Exact dimer ground states of a spin-½ chain with one dimer per cell

Each cell n ∈ ℤ has spins aₙ and bₙ of length ½ (ħ = 1), in that order. With Tₙ = aₙ + bₙ,

H = D + λV, D = Σₙ 0.5 Tₙ², V = Σₙ [aₙ·Tₙ₊₁ − bₙ₊₂·Tₙ].

Singlets on these dimers have energy 0. Bracket the range −λ₋ ≤ λ ≤ λ₊ in which no state is lower.

Bounds are rounded outwards (lower ones down, upper ones up), but values after ≈ are rounded to the nearest. Percentages come from the printed bounds.

If C is a spin, or a sum of spins, outside a dimer of total spin T, and has length at most ℓ, then −r T²/2 ≤ C·T ≤ ℓ T²/2, with r = 1 for ℓ = ½ and ℓ + 1 otherwise, the triplet being the worst case. H ≥ 0 as long as each dimer's term in D pays for its terms in λV.

For λ > 0, the terms of V, grouped by dimer, obey aₙ₋₁·Tₙ − bₙ₊₂·Tₙ ≥ −(1 + 1/2) Tₙ²/2, so λ₊ ≥ 2/3. H is also the sum of the translates of

0.06 T₁² + 0.23 T₂² + 0.13 T₃² + 0.08 T₄² + λ[0.34 a₁·T₂ + 0.36 a₂·T₃ + 0.3 a₃·T₄ − 0.4 b₃·T₁ − 0.6 b₄·T₂],

which on a₁…b₄ first turns negative at |λ| = 0.7283 for total spin 0, 0.7185 for 1, 0.7676 for 2 and 1.2288 for 3 (and no sooner for any other), so λ₊ ≥ 0.718.

Any state with ⟨λV⟩ < 0 wins once |λ| > ⟨D⟩/|⟨V⟩|. Trial states that gained little or nothing are left out. As a product state that repeats every two cells, couple a₁ + b₃ (spin 1) with a₂ to total spin ½, pointing up, so that, for example, ⟨a₁·a₂⟩ = −1/2, ⟨aᶻ₁⟩ = 1/3 and ⟨aᶻ₂⟩ = −1/6; point b₂ down. Per cell this has ⟨D⟩ = 61/72 and ⟨V⟩ = −23/24, so λ₊ ≤ 61/69 ≈ 0.8841. The best state of a finite run, with singlets elsewhere, gives λ₊ ≤ 0.8769 on a₁…b₆ (total spin 1). Matrix-product states of bond dimension χ give λ₊ ≤ 0.9577/1.1953 ≤ 0.8013 (χ = 4), 0.9415/1.1953 ≤ 0.7877 (χ = 8) and 0.9282/1.1900 ≤ 0.78 (χ = 16). The shares printed above for a₁…b₄ are rounded, so its optimized bound below is higher. Sharing each term among its copies in a cluster, equally or optimally, gives these lower bounds on λ₊:

best cluster tried of each length | equal shares | optimized | short of 0.78 by | time
a₁…b₃ | 0.674 | 0.681 | 13% | 0.02 s
a₁…a₄ | 0.674 | 0.681 | 13% | 0.02 s
a₁…b₄ | 0.659 | 0.719 | 7.8% | 0.03 s
a₁…a₅ | 0.659 | 0.719 | 7.8% | 0.05 s
a₁…b₅ | 0.669 | 0.739 | 5.3% | 0.1 s
a₁…a₆ | 0.669 | 0.739 | 5.3% | 0.6 s
a₁…b₆ | 0.678 | 0.750 | 3.8% | 4 s

So 0.75 ≤ λ₊ ≤ 0.78. The lower bound comes from the row a₁…b₆, and the upper from the state with χ = 16, by separate certificates that are not printed.

For λ < 0, the terms of −V, grouped by dimer, obey bₙ₊₂·Tₙ − aₙ₋₁·Tₙ ≥ −(1 + 1/2) Tₙ²/2, so λ₋ ≥ 2/3. H is also the sum of the translates of

0.325 T₁² + 0.025 T₂² + 0.15 T₃² + λ[0.2 a₁·T₂ + 0.8 a₂·T₃ − b₃·T₁],

which on a₁…b₃ first turns negative at |λ| = 0.7132 for total spin 0, 0.6953 for 1 and 0.6975 for 2 (and no sooner for any other), so λ₋ ≥ 0.695.

As a product state that repeats every cell, couple a₁ with b₃ to a singlet, so that ⟨a₁·b₃⟩ = −3/4. Per cell this has ⟨D⟩ = 3/4 and ⟨V⟩ = 3/4, so λ₋ ≤ 1. Finite runs give λ₋ ≤ 0.9610 on a₁…b₆ (total spin 2). Matrix-product states give λ₋ ≤ 0.42203/0.48713 ≤ 0.8664 (χ = 8) and 0.39635/0.46026 ≤ 0.8612 (χ = 16). The shares printed above for a₁…b₃ are rounded, so its optimized bound below is higher. Clusters give these lower bounds on λ₋:

best cluster tried of each length | equal shares | optimized | short of 0.8612 by | time
a₁…b₃ | 0.500 | 0.696 | 19% | 0.02 s
a₁…a₄ | 0.500 | 0.696 | 19% | 0.03 s
a₁…b₄ | 0.624 | 0.720 | 16% | 0.05 s
a₁…a₅ | 0.624 | 0.720 | 16% | 0.08 s
a₁…b₅ | 0.668 | 0.762 | 12% | 0.2 s
a₁…a₆ | 0.668 | 0.762 | 12% | 0.9 s
a₁…b₆ | 0.687 | 0.787 | 8.6% | 5 s

So 0.787 ≤ λ₋ ≤ 0.8612. The lower bound comes from the row a₁…b₆, and the upper from the state with χ = 16, by separate certificates that are not printed.